Bounds on the lowest ²E′ and ⁴A₂′ levels of Li₃⁶⁺ (equilateral triangle, R = 0.5 bohr)

Three electrons move in the continuum around fixed nuclei: Li(1), Li(2) and Li(3) form an equilateral triangle of side R, where R = 0.5. In atomic units Ĥ = h₁ + h₂ + h₃ + 1/r₁₂ + 1/r₁₃ + 1/r₂₃, with h = −∇²/2 − 3/r_Li(1) − 3/r_Li(2) − 3/r_Li(3). Energies omit the nuclear repulsion, 3·9/0.5 = 54. The point group is D3h, with Li(1) at (0.29, 0, 0), Li(2) at (−0.14, 0.25, 0) and Li(3) at (−0.14, −0.25, 0). In each of the sectors ²E′ (transforming like x) and ⁴A₂′ (transforming like y(3x² − y²)), the levels are E₀ ≤ E₁ ≤ …, with each multiplet counted once. Enclose E₀.

Bounds are rounded outwards (lower ones and ρ down, upper ones up). Percentage gaps come from the printed numbers.

The simplest bound unites the centres. With the hydrogen-like g_A = −∇²/2 − 9/r_A, h = (1/3)g_Li(1) + (1/3)g_Li(2) + (1/3)g_Li(3), so dropping the repulsion and filling each g's shells gives at least −91.125 for doublets (1s² 2s) and −60.75 for quartets (1s 2s 2p). The states of h below −1.9 are counted by the eigenvalues above 1 of its Birman–Schwinger kernel. Expanding that in 1950 Sturmians, with a bound on the rest, shows that eigenvalue number 31 is at most 0.942, so there are only 30: 7×a₁′ + 6×e′ + 4×a₂″ + 3×e″ + a₂′. Gaussian orbitals |i⟩ approximate those, and 2×e′ + e″ + 2×a₁′ + a₂″ more allow for correlation. Bounds on their residuals prove h ≥ Σ eᵢ|i⟩⟨i| − 1.9(1 − P), where P projects on all 39. These are the main ones used below, with their radius about the centre of charge and their e:

orbital | √⟨r²⟩ | e
1a₁′ | 0.405 | −18.363
1e′ | 0.619 | −10.347
1a₂″ | 0.770 | −8.097
2a₁′ | 1.09 | −6.598
2e′ | 1.2 | −4.779
1e″ | 1.3 | −4.391
3e′ | 1.5 | −4.389
4e′ | 2.4 | −2.645
1a₂′ | 2.1 | −2.567

Without repulsion a configuration has its bare energy, the sum of its e. Bazley's projection restores part of the repulsion: by Cauchy–Schwarz, 1/r₁₂ is at least the operator that is (Q r₁₂ Q)⁻¹ on a set Q of orbital pairs and 0 elsewhere. One use of it is to split Ĥ into pairs, as half the sum of hᵢ + hⱼ + 2/rᵢⱼ. Each term is then above −25.842 (³E′) as a triplet and −32.326 (¹A₁′) as a singlet. That gives (3/4)(−25.842 − 32.326) ≥ −43.626 for doublets, which have on average 3/2 pairs of each kind, and (3/2)(−25.842) ≥ −38.763 for quartets, whose three pairs are all triplets. With the three projected repulsions kept together, a state with an electron outside P is only known to lie above the other two electrons' bound plus that electron's −1.9. That is a ceiling on the bounds, at −34.475 − 1.9 = −36.375 for doublets and −27.252 − 1.9 = −29.152 for quartets. With all pairs in Q, the sectors with the lowest bounds are:

sector | lowest configuration | bare | configurations | E₀ ≥
²E′ | (1a₁′)² 1e′ | −18.363 − 18.363 − 10.347 = −47.073 | 3416 | −41.693
²A₂″ | (1a₁′)² 1a₂″ | −18.363 − 18.363 − 8.097 = −44.823 | 1766 | −39.904
²A₁′ | (1a₁′)² 2a₁′ | −18.363 − 18.363 − 6.598 = −43.324 | 1890 | −39.036
²E″ | (1a₁′)² 1e″ | −18.363 − 18.363 − 4.391 = −41.117 | 3172 | −37.208
²A₂′ | (1a₁′)² 1a₂′ | −18.363 − 18.363 − 2.567 = −39.293 | 1522 | ceiling
⁴A₂′ | 1a₁′ (1e′)² | −18.363 − 10.347 − 10.347 = −39.057 | 758 | −34.847
⁴E″ | 1a₁′ 1e′ 1a₂″ | −18.363 − 10.347 − 8.097 = −36.807 | 1502 | −32.886
⁴E′ | 1a₁′ 1e′ 2a₁′ | −18.363 − 10.347 − 6.598 = −35.308 | 1540 | −31.935
⁴A₁′ | 1a₁′ 1e′ 2e′ | −18.363 − 10.347 − 4.779 = −33.489 | 790 | −30.390
⁴A₂″ | 1a₁′ 1e′ 1e″ | −18.363 − 10.347 − 4.391 = −33.101 | 796 | −30.030

The next bare energies in ²E′ are (1a₁′)² 2e′ at −41.505, (1a₁′)² 3e′ at −41.115 and (1a₁′)² 4e′ at −39.371. The next bare energies in ⁴A₂′ are 1a₁′ 1e′ 2e′ at −33.489, 1a₁′ 1e′ 3e′ at −33.099 and 1a₁′ 1e′ 4e′ at −31.355. With Q limited to pairs of the lowest orbitals (35 s in all), the ceiling and the first two levels' bounds are:

orbitals | ²E′ ceiling | E₀ ≥ | E₁ ≥ | ⁴A₂′ ceiling | E₀ ≥ | E₁ ≥
3 | −36.646 | −42.281 | −39.526 | −29.305 | −35.243 | −32.185
4 | −36.635 | −42.270 | −39.515 | −29.305 | −35.243 | −32.185
5 | −36.586 | −42.192 | −39.466 | −29.280 | −35.198 | −32.160
9 | −36.581 | −42.151 | −39.071 | −29.268 | −35.166 | −31.758
13 | −36.565 | −42.090 | −37.786 | −29.248 | −35.101 | −30.522
18 | −36.551 | −42.061 | −37.746 | −29.240 | −35.082 | −30.487
30 | −36.540 | −42.032 | −37.726 | −29.231 | −35.058 | −30.472
36 | −36.482 | −41.842 | −37.612 | −29.185 | −34.905 | −30.379
39 | −36.375 | −41.693 | −37.499 | −29.152 | −34.847 | −30.343

For a normalized ψ of K symmetrized correlated Gaussians, λ = ⟨Ĥ⟩ is an upper bound and r = (Ĥ − λ)ψ is the residual. If λ < ρ ≤ E₁, then (Ĥ − E₀)(Ĥ − ρ) ≥ 0, which gives Temple's E₀ ≥ λ − ‖r‖²/(ρ − λ). Even with half its kinetic energy, h is certified to stay above −25. So with T the electrons' kinetic energy and any s > 0, Ĥ + c ≥ (T + s)/2 for c = 75 + s/2. Dividing the product by Ĥ + c discounts the residual's short wavelengths, and gives the weighted bound E₀ ≥ λ − μ(ρ + c)/(ρ − λ) for a certified μ ≥ 2⟨r|(T + s)⁻¹|r⟩. Both norms are rounded up far enough to cover the rounding of λ.

²E′ has ρ = −37.5, s = 20 and c = 85:

K | λ | ‖r‖² | μ | Temple's bound | weighted bound | seconds
2 | −40.797 | 117 | 0.993 | −76.3 | −55.104 | 0.4
4 | −41.183 | 75.6 | 0.415 | −61.8 | −46.536 | 0.8
8 | −41.334 | 61.3 | 0.208 | −57.4 | −43.911 | 2.0
16 | −41.403 | 42.6 | 0.0872 | −52.4 | −42.465 | 5.5
32 | −41.437 | 25.6 | 0.0276 | −47.94 | −41.770 | 19
64 | −41.4478 | 11.7 | 0.00620 | −44.42 | −41.5224 | 65
128 | −41.4500 | 6.82 | 0.00173 | −43.18 | −41.4709 | 250

In the last row ρ − λ = 3.9500, so the weighted bound subtracts 0.00173·47.5/3.9500 ≤ 0.0209.

⁴A₂′ has ρ = −30.35, s = 20 and c = 85:

K | λ | ‖r‖² | μ | Temple's bound | weighted bound | seconds
2 | −34.267 | 101 | 0.798 | −60.1 | −45.401 | 0.5
4 | −34.581 | 65.8 | 0.305 | −50.2 | −38.521 | 1.1
8 | −34.702 | 40.0 | 0.108 | −43.90 | −36.059 | 2.7
16 | −34.752 | 20.8 | 0.0288 | −39.48 | −35.110 | 7.3
32 | −34.7638 | 12.9 | 0.00688 | −37.69 | −34.8490 | 22
64 | −34.7664 | 6.46 | 0.00163 | −36.23 | −34.7866 | 70
128 | −34.76700 | 2.72 | 0.000320 | −35.383 | −34.77096 | 270

In the last row ρ − λ = 4.41700, so the weighted bound subtracts 0.000320·54.65/4.41700 ≤ 0.00396.

Here are the lower bounds together. In brackets is each one's gap to the best upper bound, relative to the ionization energy (the ion's ground energy, from a separate trial function, less this level's upper bound: −34.334 + 41.450 = 7.116 for ²E′) and the mean electron repulsion (4.136 for ⁴A₂′).

method | ²E′ | ⁴A₂′
united centres | −91.125 (698%) | −60.75 (628%)
bare | −47.073 (79%) | −39.057 (104%)
pairs | −43.626 (31%) | −38.763 (97%)
Bazley, 39 orbitals | −41.693 (3.4%) | −34.847 (1.9%)
Temple | −43.18 (24%) | −35.383 (15%)
weighted | −41.4709 (0.29%) | −34.77096 (0.096%)
E₀ ∈ | [−41.4709, −41.4500] | [−34.77096, −34.76700]

⁴A₂′ − ²E′ is in [6.67904, 6.70390], and the first row whose bound on ⁴A₂′ proves that order is "bare". Adding 54 for the centres puts ²E′ above 12.529, at least 26.029 above separated ground-state Li²⁺ + Li²⁺ + Li²⁺ (−9/2 − 9/2 − 9/2 = −13.5). Adding 54 for the centres puts ⁴A₂′ above 19.229, at least 32.729 above separated ground-state Li²⁺ + Li²⁺ + Li²⁺. The lowest doublet is ²E′, as the same methods give ²A₂″ ≥ −39.904, ²A₁′ ≥ −39.036, ²E″ ≥ −37.208 and at least −36.375 in every other sector. The lowest quartet is ⁴A₂′, as the same methods give ⁴E″ ≥ −32.886, ⁴E′ ≥ −31.935, ⁴A₁′ ≥ −30.390 and at least −30.030 in every other sector. The last trial functions have these means, which are not bounds (Σ runs over the electrons or their pairs, and equivalent centres are averaged):

state | kinetic energy | r₁₂ | Σ1/rᵢⱼ | Σ1/r_Li(1)
²E′ | 22.171 | 0.720 | 5.347 | 7.663
⁴A₂′ | 24.276 | 0.846 | 4.136 | 7.020